Delsarte–Yudin and Cohn–Woo three-point bounds for 5 particles on the sphere S² with the logarithmic repulsion −ln r

N = 5 classical particles lie on the unit sphere in ℝ³, and r is the chord between two. The energy E sums −ln r over all 10 pairs, and E₀ is its minimum.

Bounds are rounded outwards (lower ones down, upper ones up). The percentages that pairs and triples leave or close come from the printed bounds.

With t = x·y = 1 − r²/2, a pair has f(t) = −½ ln(2 − 2t). The zonal polynomials of S² are P₁ = t, P₂ = (3t² − 1)/2, P₃ = (5t³ − 3t)/2, P₄ = (35t⁴ − 30t² + 3)/8, … By the addition theorem, each structure factor S_k = 1 + (2/5) Σ_pairs P_k(t) is a sum of squares. For h = Σ c_k P_k,
E = 12.5 c₀ − 2.5 h(1) + Σ_pairs (f − h) + 2.5 Σ_(k≥1) c_k S_k,
so E₀ ≥ 12.5 c₀ − 2.5 h(1) if h ≤ f and c₁, c₂, … ≥ 0.

Where should h touch f? The uniform moments are ⟨t^j⟩ = 0, 1/3, 0, … If S₁ to S_m vanished, a particle's 4 partners would have Σ t^j = 5⟨t^j⟩ − 1 = −1, 2/3, −1, … up to j = m. Rule m, the Gauss or Radau quadrature for these sums, puts w partners at each root t of a polynomial. As f's derivatives are nonnegative, its Hermite interpolant there is an h ≤ f. Each has c_k ≥ 0, and proves E₀ ≥ 2.5 Σ w f. The last column is the rule's own 1 + Σ w P_(m+1)(t), which no real configuration can make negative. All entries are calculated from the unrounded t and w.
m | polynomial | t (w) | f(t) | lower bound | S_(m+1)
1 | 4t + 1 | −1/4 (4) | −0.4581 | −4.582 | −0.63
2 | (t + 1)(9t + 1) | −1 (0.63), −1/9 (3.38) | −0.6931, −0.3993 | −4.4518 | 0.93
At m = 3, 3t² + 6t + 1 has a root outside (−1, 1). Rule 2 has S₄ = 2.7, S₅ = −0.29, S₆ = 0.83, S₇ = 1.1, S₈ = 2.2. Imposing S_k ≥ 0 up to k = 14 gives −4.4498.

For an explicit h of degree 2, round the nodes to −1, −0.1, −0.1 (doubled where h is tangent). Calculated unrounded and shown to 5 decimals, f's divided differences are
order 0: −0.69315, −0.39423, −0.39423
order 1: 0.33213, 0.45455
order 2: 0.13602
h = −0.69315 + 0.33213(t + 1) + 0.13602(t + 1)(t + 0.1)
= −0.34741 + 0.48175t + 0.13602t²
= −0.30208 + 0.48175 P₁ + 0.09068 P₂.
Here f − h = (t + 1)(t + 0.1)² f⁽³⁾(ξ)/6 ≥ 0, h(1) = 0.27035 and E₀ ≥ −4.452.

Could real particles follow rule 2? Call its shells A, B. The polynomials ℓ_a = Σ ℓ_ak P_k that are 1 on shell a and 0 on the others are −0.125 − 1.125 P₁, 1.125 + 1.125 P₁. Sums of their products would be uniform averages, so a pair in shell c, at t, would carry 5 Σ ℓ_ak ℓ_bk P_k(t)/n_k − ℓ_a(1)δ_bc − ℓ_b(1)δ_ac triangles with the other sides a and b, where n_k = 1, 3 counts harmonics. The table uses the unrounded t and ℓ.
ab on c | Gram determinant | count
AA on A | −4 | 0.469
AB on A | −1.235 | −0.844
BB on A | −0.049 | 4.219
AA on B | −1.235 | −0.156
AB on B | −0.049 | 0.781
BB on B | 0.96 | 1.594
The count is negative for AB on A and AA on B. The count is positive, although a negative determinant forbids the triangle, for AA on A, BB on A and AB on B.

For three distinct particles x, y, z let u = x·y, v = x·z, p = y·z − uv and q = (1 − u²)(1 − v²). The zonal polynomials of the azimuths about x become Q₀ = 1, Q₁ = p, Q₂ = 2p² − q, Q₃ = 4p³ − 3pq, Q₄ = 8p⁴ − 8p²q + q², Q₅ = 16p⁵ − 20p³q + 5pq², … Averaged over triples, M_k[i, j] = 3⟨u^i v^j Q_k⟩ + ⟨u^(i+j) (1 − u²)^k⟩ is positive semidefinite, by the same addition theorem, and the Gram determinant requires q ≥ p². A semidefinite program adds this up to total degree D, and interval arithmetic verifies its bound.
D | moments | nearest shells t (w) with w > 0.06, uncertified | lower bound | seconds
4 | 10 | −1 (0.5), −0.56 (0.7), −0.05 (2.8) | −4.43048 | 0.1
6 | 22 | −1 (0.4), −0.5 (1.2), 0 (2.4) | −4.42050717 | 0.6

The best of 1000 numerical descents has, numerically, the point group D3h and 2 kinds of site (3 + 2). Its pairs lie at t = −1 (×1), −1/2 (×3), 0 (×6), where f = −0.6931, −0.5493, −0.3466. Its verified energy gives −4.42050717 ≤ E₀ ≤ −4.42050715. Random positions average −1.931, so the correlation energy (the amount that the upper bound saves) is 2.490. Pairs alone leave 1.2% of the correlation energy. Triples close 66.0% of that at D = 4 and over 99.9% at D = 6, leaving under 10⁻⁵%.

At D = 4 the gain over pairs (uncertified) falls to 93% without M₀, under 1% without M₁ and 33% without M₂. It stays above 95% without q ≥ p². At D = 6, no pair's slack can exceed the gap, so interval bounds on it show that a ground state has every r in [1.413, 1.415], [1.731, 1.733] or [1.999, 2].